Free energy of a sixteen-vertex model on the square lattice

Each edge of the infinite square lattice is empty (0) or carries a bond (1). A vertex has Boltzmann weight 3 with one bond or four bonds; 2 with two bonds in line; and is otherwise forbidden. Bound κ = lim Z^(1/N), where Z sums these weights on a rectangle of N vertices, with the outgoing edges free. The free energy per vertex is −kT ln κ.

Bounds are rounded outwards (lower ones down, upper ones up), and the gaps between them come from the printed numbers.

Let λₙ and μₙ be the growth factors of Z per row on an open strip and on a cylinder, with rows of n vertices. Building Z column by column instead uses a matrix S that is symmetric, because the weights are mirror symmetric. Rayleigh's principle for S, with half of a strip as trial vector, gives κ^(n−m) ≥ λₙ/λₘ for even m < n, and tr Sⁿ gives κⁿ ≤ μₙ for even n (Calkin–Wilf).

Each growth factor is the top eigenvalue of a transfer matrix T, in which a row stands for the n edges that lead to the next. Rows equivalent under spatial symmetry form one class. Entry (i, j) sums the weights of all rows of class j that can follow one of class i. Rows that are forbidden, or that nothing can follow, are left out.

With no vertices a row is one free edge, so λ₀ = 2.
Strip of 1, on 0, 1: T = [8 3; 3 5], so λ₁ = (13 + 3√5)/2 ≈ 9.8541.
Strip of 2, on 00, 01, 11: T = [34 18 9; 9 30 6; 9 12 13] has the characteristic factor x³ − 77x² + 1537x − 8220, so λ₂ ≈ 49.112.
Cylinder of 2, joined both ways round, on 00, 01, 11: T = [22 0 9; 0 15 6; 9 12 13] has the characteristic factor x³ − 50x² + 658x − 1491, so μ₂ ≈ 29.241.
Strip of 3, on 000, 001, 010, 011, 101, 111: T = [140 90 27 54 0 27; 45 87 27 45 27 18; 27 54 93 36 27 18; 27 45 18 75 18 12; 0 54 27 36 54 12; 27 36 18 24 12 35] maps (11, 7, 7, 5, 4, 4) to (2737, 1698, 1686, 1233, 1011, 983), so 1686/7 ≤ λ₃ ≤ 1011/4. Numerically, λ₃ ≈ 245.74.
Cylinder of 3, on 000, 001, 011, 111: T = [62 81 0 27; 27 57 27 18; 0 27 54 12; 27 54 36 35] maps (58, 37, 19, 43) to (7754, 4962, 2541, 5753), so 7754/58 ≤ μ₃ ≤ 4962/37. Numerically, μ₃ ≈ 133.88.
Strip of 4, on 0000, 0001, 0010, 0011, 0101, 0110, 0111, 1001, 1011, 1111: T = [586 342 270 270 0 81 162 81 0 81; 171 444 135 90 81 81 135 108 81 54; 135 135 456 171 216 54 108 0 81 54; 135 90 171 312 54 54 90 0 135 36; 0 81 216 54 315 54 90 81 108 36; 81 162 108 108 108 261 72 81 108 36; 81 135 108 90 90 36 195 54 72 24; 81 216 0 0 162 81 108 225 108 36; 0 81 81 135 108 54 72 54 180 24; 81 108 108 72 72 36 48 36 48 97] maps (31, 19, 19, 14, 11, 14, 11, 12, 8, 9) to (38191, 23502, 23262, 17256, 13770, 16947, 13467, 14607, 10008, 11136), so 16947/14 ≤ λ₄ ≤ 13770/11. Numerically, λ₄ ≈ 1231.5.
Cylinder of 4, on 0000, 0001, 0011, 0101, 0111, 1111: T = [322 216 324 0 0 81; 54 330 108 81 81 54; 81 108 234 0 108 36; 0 162 0 225 108 36; 0 81 108 54 162 24; 81 216 144 72 96 97] maps (41, 24, 19, 14, 11, 24) to (26486, 15507, 12411, 9090, 7110, 15633), so 26486/41 ≤ μ₄ ≤ 12411/19. Numerically, μ₄ ≈ 648.23.

Each eigenvalue lies between a Rayleigh quotient and the largest ratio (Tv)ᵢ/vᵢ of a positive vector (Collatz–Wielandt), and what follows uses those enclosures unrounded, or the exact values. The table skips some odd n, takes the best m, and gives the least gap so far in ln κ over the estimated entropy, Δ ≈ 0.591 per vertex.
n | m | κ ≥ | κ ≤ | gap/Δ | time
1 | 0 | 4.9270 | – | – | <0.01 s
2 | 0 | 4.9554 | 5.4076 | 15% | <0.01 s
3 | 2 | 5.0035 | – | 13% | <0.01 s
4 | 2 | 5.0074 | 5.0459 | 1.3% | <0.01 s
5 | 4 | 5.0146 | – | 1.1% | <0.01 s
6 | 4 | 5.0152 | 5.0201 | 0.17% | <0.01 s
8 | 6 | 5.01671 | 5.01742 | 0.024% | <0.01 s
10 | 8 | 5.01698 | 5.01710 | 0.0040% | 0.01 s
12 | 10 | 5.017032 | 5.017053 | 0.00071% | 0.04 s
14 | 12 | 5.0170424 | 5.0170459 | 0.00012% | 0.1 s
16 | 14 | 5.01704428 | 5.01704491 | 2.1×10⁻⁵% | 0.6 s

Altogether 1.61284097 ≤ ln κ ≤ 1.61284110. With all weights raised to the powers 1 ∓ 0.001, μ₁₆ gives κ ≤ 5.01191992 and κ ≤ 5.02217527. As ln κ is convex in that power, chords to κ ≥ 5.01704428 bound its slope, the mean log weight per vertex: 1.02191 ≤ ⟨ln w⟩ ≤ 1.02219. So the entropy has 0.59065 ≤ ln κ − ⟨ln w⟩ ≤ 0.59094.